Order of two Bloch levels at X in a simple cubic lattice with space group Pm3̄m

A particle in the infinite continuum has H = −∇² + V, with

V = 0.1 C₁ + 0.3 C₂ − 0.1 C₃
C₁ = cos x + cos y + cos z
C₂ = cos x cos y cos z
C₃ = cos 2x + cos 2y + cos 2z

Lengths are in units of a/2π and energies of (2πħ/a)²/2m, for a cube of side a. Reciprocal vectors G = (h, j, l) have integer entries, and |G|² = h² + j² + l².

At Bloch vector k = (1/2, 0, 0), sector A is even under (x, y, z) → (−x, y, z), (x, −y, z) and (x, −z, −y). Sector B is even under (x, −z, −y) and (x, −y, z), and odd under (−x, y, z). Bound their lowest levels, E_A and E_B, and Δ = E_B − E_A.

Bounds are rounded outwards (lower ones down, upper ones up). Percentages, and bounds on Δ for this V, come from the printed numbers.

Term by term, V ≥ v = −(0.1×3 + 0.3×1 + 0.1×3) = −0.9.

Sector A has symmetrized waves of kinetic energy 0.25, 1.25, 2.25, …, of which twelve are needed.

function | kinetic energy t | mean square
f₁ = cos(x/2) | 0.25 | 1/2
f₂ = cos(x/2) cos y + cos(x/2) cos z | 1.25 | 1/2
f₃ = cos(3x/2) | 2.25 | 1/2
f₄ = cos(x/2) cos y cos z | 2.25 | 1/8
f₅ = cos(3x/2) cos y + cos(3x/2) cos z | 3.25 | 1/2
f₆ = cos(3x/2) cos y cos z | 4.25 | 1/8
f₇ = cos(x/2) cos 2y + cos(x/2) cos 2z | 4.25 | 1/2
f₈ = cos(x/2) cos 2y cos z + cos(x/2) cos y cos 2z | 5.25 | 1/4
f₉ = cos(5x/2) | 6.25 | 1/2
f₁₀ = cos(5x/2) cos y + cos(5x/2) cos z | 7.25 | 1/2
f₁₁ = cos(3x/2) cos 2y cos z + cos(3x/2) cos y cos 2z | 7.25 | 1/4
f₁₂ = cos(x/2) cos 3y + cos(x/2) cos 3z | 9.25 | 1/2

C₁f₁ = (1/2) f₁ + f₂ + (1/2) f₃
C₂f₁ = (1/2) f₄ + (1/2) f₆
C₃f₁ = (1/2) f₃ + f₇ + (1/2) f₉
Vf₁ = 0.05 f₁ + 0.1 f₂ + 0.15 f₄ + 0.15 f₆ − 0.1 f₇ − 0.05 f₉
C₁f₂ = f₁ + (1/2) f₂ + 2 f₄ + (1/2) f₅ + (1/2) f₇
C₂f₂ = (1/4) f₂ + (1/4) f₅ + (1/4) f₈ + (1/4) f₁₁
C₃f₂ = (1/2) f₂ + (1/2) f₅ + f₈ + (1/2) f₁₀ + (1/2) f₁₂
Vf₂ = 0.1 f₁ + 0.075 f₂ + 0.2 f₄ + 0.075 f₅ + 0.05 f₇ − 0.025 f₈ − 0.05 f₁₀ + 0.075 f₁₁ − 0.05 f₁₂

So f₁ has energy θ = 0.25 + 0.05 = 0.3, and squared couplings (after normalization) w₂ = 0.1² = 0.01, w₄ = 0.15²/4 = 0.005625, w₆ = 0.15²/4 = 0.005625, w₇ = 0.1² = 0.01 and w₉ = 0.05² = 0.0025. Orthogonal to f₁ and f₂, H ≥ t + v ≥ 2.25 − 0.9 = 1.35. So E = 0.2804 is a lower bound if the Schur complement of H − E on f₁ and f₂ is nonnegative. Each other function lowers that by at most the product of its couplings over t + v − E, which leaves 1/2 × [[a, b], [b, c]], with
a = 0.0196 − 0.005625/1.0696 − 0.015625/3.0696 − 0.0025/5.0696 ≥ 0.00875
c = 1.0446 − 0.01/1.0696 − 0.005625/2.0696 − 0.0025/3.0696 − 0.0003125/4.0696 − 0.0053125/6.0696 − 0.0025/8.0696 ≥ 1.03045
|b| = |0.1 − 0.0075/1.0696 + 0.005/3.0696| ≤ 0.09462
As a > 0 and ac ≥ b², E_A ≥ 0.2804. From above, f₁ + u f₂ has energy (0.3 + 0.2 u + 1.325 u²)/(1 + u²), and u = −0.097 gives E_A ≤ 0.2904.

Sector B starts at t = 0.25, 1.25, 2.25, …, of which twelve are needed.

function | t | mean square
g₁ = sin(x/2) | 0.25 | 1/2
g₂ = sin(x/2) cos y + sin(x/2) cos z | 1.25 | 1/2
g₃ = sin(3x/2) | 2.25 | 1/2
g₄ = sin(x/2) cos y cos z | 2.25 | 1/8
g₅ = sin(3x/2) cos y + sin(3x/2) cos z | 3.25 | 1/2
g₆ = sin(3x/2) cos y cos z | 4.25 | 1/8
g₇ = sin(x/2) cos 2y + sin(x/2) cos 2z | 4.25 | 1/2
g₈ = sin(x/2) cos 2y cos z + sin(x/2) cos y cos 2z | 5.25 | 1/4
g₉ = sin(5x/2) | 6.25 | 1/2
g₁₀ = sin(5x/2) cos y + sin(5x/2) cos z | 7.25 | 1/2
g₁₁ = sin(3x/2) cos 2y cos z + sin(3x/2) cos y cos 2z | 7.25 | 1/4
g₁₂ = sin(x/2) cos 3y + sin(x/2) cos 3z | 9.25 | 1/2

C₁g₁ = −(1/2) g₁ + g₂ + (1/2) g₃
C₂g₁ = −(1/2) g₄ + (1/2) g₆
C₃g₁ = −(1/2) g₃ + g₇ + (1/2) g₉
Vg₁ = −0.05 g₁ + 0.1 g₂ + 0.1 g₃ − 0.15 g₄ + 0.15 g₆ − 0.1 g₇ − 0.05 g₉
C₁g₂ = g₁ − (1/2) g₂ + 2 g₄ + (1/2) g₅ + (1/2) g₇
C₂g₂ = −(1/4) g₂ + (1/4) g₅ − (1/4) g₈ + (1/4) g₁₁
C₃g₂ = (1/2) g₂ − (1/2) g₅ + g₈ + (1/2) g₁₀ + (1/2) g₁₂
Vg₂ = 0.1 g₁ − 0.175 g₂ + 0.2 g₄ + 0.175 g₅ + 0.05 g₇ − 0.175 g₈ − 0.05 g₁₀ + 0.075 g₁₁ − 0.05 g₁₂

Here θ = 0.25 − 0.05 = 0.2, and w₂ = 0.1² = 0.01, w₃ = 0.1² = 0.01, w₄ = 0.15²/4 = 0.005625, w₆ = 0.15²/4 = 0.005625, w₇ = 0.1² = 0.01 and w₉ = 0.05² = 0.0025. Keeping g₁ and g₂, with E = 0.1681 below 2.25 − 0.9:
a = 0.0319 − 0.015625/1.1819 − 0.015625/3.1819 − 0.0025/5.1819 ≥ 0.01328
c = 0.9069 − 0.01/1.1819 − 0.030625/2.1819 − 0.0025/3.1819 − 0.0153125/4.1819 − 0.0053125/6.1819 − 0.0025/8.1819 ≥ 0.87879
|b| = |0.1 + 0.0075/1.1819 + 0.005/3.1819| ≤ 0.10792
As a > 0 and ac ≥ b², E_B ≥ 0.1681. From above, g₁ + u g₂ has energy (0.2 + 0.2 u + 1.075 u²)/(1 + u²), and u = −0.11 gives E_B ≤ 0.1888.

So far −0.1223 ≤ Δ ≤ −0.0916, which already puts B lower. Now let P project on a sector's n functions of least kinetic energy, listed above or not. Ritz's upper bound ignores the rest. Schur's lower bound keeps the couplings to them, but lowers V to −0.9 among them. Aronszajn's lowers W = V + 0.9 ≥ 0 to WP(PWP)⁻¹PW, and also bounds the second level, which Temple's inequality needs.

sector | n | Ritz (upper) | Schur | Aronszajn | Temple | (upper − best lower)/splitting | time
A | 1 | 0.300 | 0.215 | 0.219 | 0.039 | 74% | 6 ms
A | 4 | 0.2882 | 0.2820 | 0.2821 | 0.2690 | 5.6% | 6 ms
A | 10 | 0.283283 | 0.283257 | 0.283257 | 0.283106 | 0.024% | 6 ms
A | 22 | 0.28326041 | 0.28325998 | 0.28325998 | 0.28325476 | 0.00039% | 7 ms
B | 1 | 0.200 | 0.135 | 0.139 | −0.015 | 56% | 6 ms
B | 4 | 0.1798 | 0.1731 | 0.1732 | 0.1546 | 6.1% | 6 ms
B | 10 | 0.174357 | 0.174306 | 0.174307 | 0.173944 | 0.046% | 6 ms
B | 22 | 0.17431094 | 0.17431039 | 0.17431039 | 0.17430251 | 0.00050% | 7 ms

Hence −0.10895002 ≤ Δ ≤ −0.10894904, and B is lower. Among all the levels at this k (uncertified), E_A is band 2 and E_B is band 1.

First-order perturbation theory gives Δ = −0.1. Second order gives 0.3 − 0.01/1 − 0.005625/2 − 0.015625/4 − 0.0025/6 ≈ 0.282865 for A, which is provably too low, by about 0.36% of |Δ|. For B it gives 0.2 − 0.01/1 − 0.015625/2 − 0.015625/4 − 0.0025/6 ≈ 0.177865, which is provably too high, by about 3.3% of |Δ|.

By Hellmann–Feynman, ⟨C⟩ is a level's slope in that term's amplitude. The means in the converged states are uncertified, and the last column is proved.

term | mean in f₁ | in state A | in g₁ | in state B | Δ without the term
C₁ | 1/2 | 0.32 | −1/2 | −0.80 | [−0.000001, 0.000001]
C₂ | 0 | −0.03 | 0 | −0.04 | [−0.105, −0.104]
C₃ | 0 | 0.07 | 0 | 0.13 | [−0.104, −0.103]